9 particles with the Yukawa repulsion exp(−2r)/r in a periodic 3D cell

9 identical classical particles lie in a periodic cell of volume 9, which is the primitive cell of an fcc lattice. They and their images interact by v(r) = exp(−2r)/r. Enclose e₀, the least value of the energy per particle e.

Bounds, including those on the frustration, are rounded outwards (lower ones down, upper ones up). Gaps come from the printed bounds.

The edges are 2.335, 2.335, 2.335, and the wave exp(2πik·x) with indices (n₁ n₂ n₃) has k² = q/10.903, where q = 3n₁² + 3n₂² + 3n₃² − 2n₁n₂ − 2n₁n₃ − 2n₂n₃. Take Ewald's split v = s + w with s = ∫ exp(−τr²) exp(−1/τ) dτ/√(πτ) over τ > π, and let a hat denote the Fourier transform. Then e = b + ½ Σ s(r) + ½ Σ m ŵ(k). The first sum is over a particle's partners and images, averaged over particles, and the second over k ≠ 0, with m = |Σ exp(2πik·x)|²/81. The constant is b = [ŵ(0) − w(0)]/2 = 0.84012. Both sums are nonnegative, so e₀ ≥ 0.8401.

A Bravais lattice fits if its reciprocal basis has integer indices with determinant ±9. The best found are:
basis | q | first three r (partners) | ½ Σ s | ½ Σ m ŵ | e, at most
(1 0 2) (1 −1 −1) (2 2 1) | 11, 11, 11 | 1.005 (6), 1.348 (6), 1.49 (6) | 0.02878 | 0.02776 | 0.8967
(1 2 1) (1 0 2) (2 −1 0) | 8, 11, 19 | 0.86 (2), 1.07 (2), 1.101 (2) | 0.0400 | 0.0393 | 0.9195
(1 −1 0) (2 1 0) (2 2 3) | 8, 11, 19 | 0.778 (2), 1.131 (2), 1.217 (2) | 0.05835 | 0.04607 | 0.9446
(1 −1 0) (1 0 2) (2 3 1) | 8, 11, 20 | 0.778 (2), 1.101 (2), 1.348 (12) | 0.0585 | 0.0461 | 0.9448
The best of 304 numerical descents is lower by 0.0015. Its fractional coordinates are about (0 0 0), (0.22 0.33 0.22), (0.31 0.26 0.81), (0.39 0.82 0.39), (0.49 0.7 0.82), (0.63 0.26 0.31), (0.81 0.26 0.63), (0.82 0.7 0.99), (0.99 0.7 0.49). A particle's nearest partners average 0.67 at 0.96, 2.89 at 0.98–1.02, 0.67 at 1.03, 0.67 at 1.07, 0.67 at 1.09 and 0.67 at 1.14, and its verified energy gives e₀ ≤ 0.8952.

Following Delsarte and Yudin, move a function g(x) = Σ g_k cos(2πk·x)/9 from the first sum to the second. Both stay nonnegative if g lies below s summed over images and g_k ≥ −ŵ(k), and the bound rises by [g₀ − g(0)]/2. Linear programs find g, and Taylor bounds on boxes prove the inequality. Gaps are relative to the 0.0551 between b and the upper bound. Unused waves have g_k = 0, so their ½ Σ m ŵ is dropped, which is listed for the best trial on the same scale. The relaxed (dual) optimum can give an unused wave an impossible m ≤ −0.002, and the first with k² < 5.5 is named.
q up to | waves | lower bound | gap | dropped | violated | seconds
3 | 8 | 0.8426 | 95% | 49% | m(1 1 0) = −0.56 | 0.1
4 | 14 | 0.8574 | 69% | 49% | m(2 1 1) = −0.14 | 0.3
12 | 58 | 0.8800 | 28% | 4.6% | m(3 3 2) = −0.051 | 0.2
24 | 136 | 0.8845 | 19% | under 0.1% | m(4 3 2) = −0.049 | 0.3
36 | 258 | 0.8852 | 18% | under 0.1% | – | 0.4
52 | 410 | 0.8852 | 18% | under 0.1% | – | 0.3
So 0.8852 ≤ e₀ ≤ 0.8952.

Some waves of the best certificate, with m averaged over those related by symmetry (uncertified; 0 means zero within the solvers' tolerance):
indices | number | q | k | ŵ | ŵ + g_k | m, relaxed | m, trial
(1 1 1) | 8 | 3 | 0.525 | 0.259 | 0.296 | 0 | 0.0002
(1 1 0) | 6 | 4 | 0.606 | 0.156 | 0.176 | 0 | 0.00055
(2 1 1) | 12 | 8 | 0.857 | 0.0277 | 0.0217 | 0 | 0.012
(2 2 1) | 24 | 11 | 1.004 | 0.00876 | 0 | 0.0097 | 0.18
(2 2 2) | 8 | 12 | 1.049 | 0.00607 | 0 | 0.70 | 0.13
(2 2 0) | 6 | 16 | 1.211 | 0.00147 | 0 | 0.77 | 0.17
(3 2 2) | 24 | 19 | 1.320 | 0.000526 | 0 | 0.097 | 0.15
(3 2 1) | 24 | 20 | 1.354 | 0.000376 | 0 | 0.034 | 0.13
(3 3 2) | 24 | 24 | 1.484 | 9.98×10⁻⁵ | 0.00021 | 0 | 0.13
Over all waves, and from unrounded values, the trial's ½ Σ (ŵ + g_k) m is 39% of the gap, with 15% from (2 1 1), and its pairs' s − g is the rest.

The infinite fcc crystal has e = 0.88017. This cell provably frustrates it, by between 0.0050 and 0.016 per particle.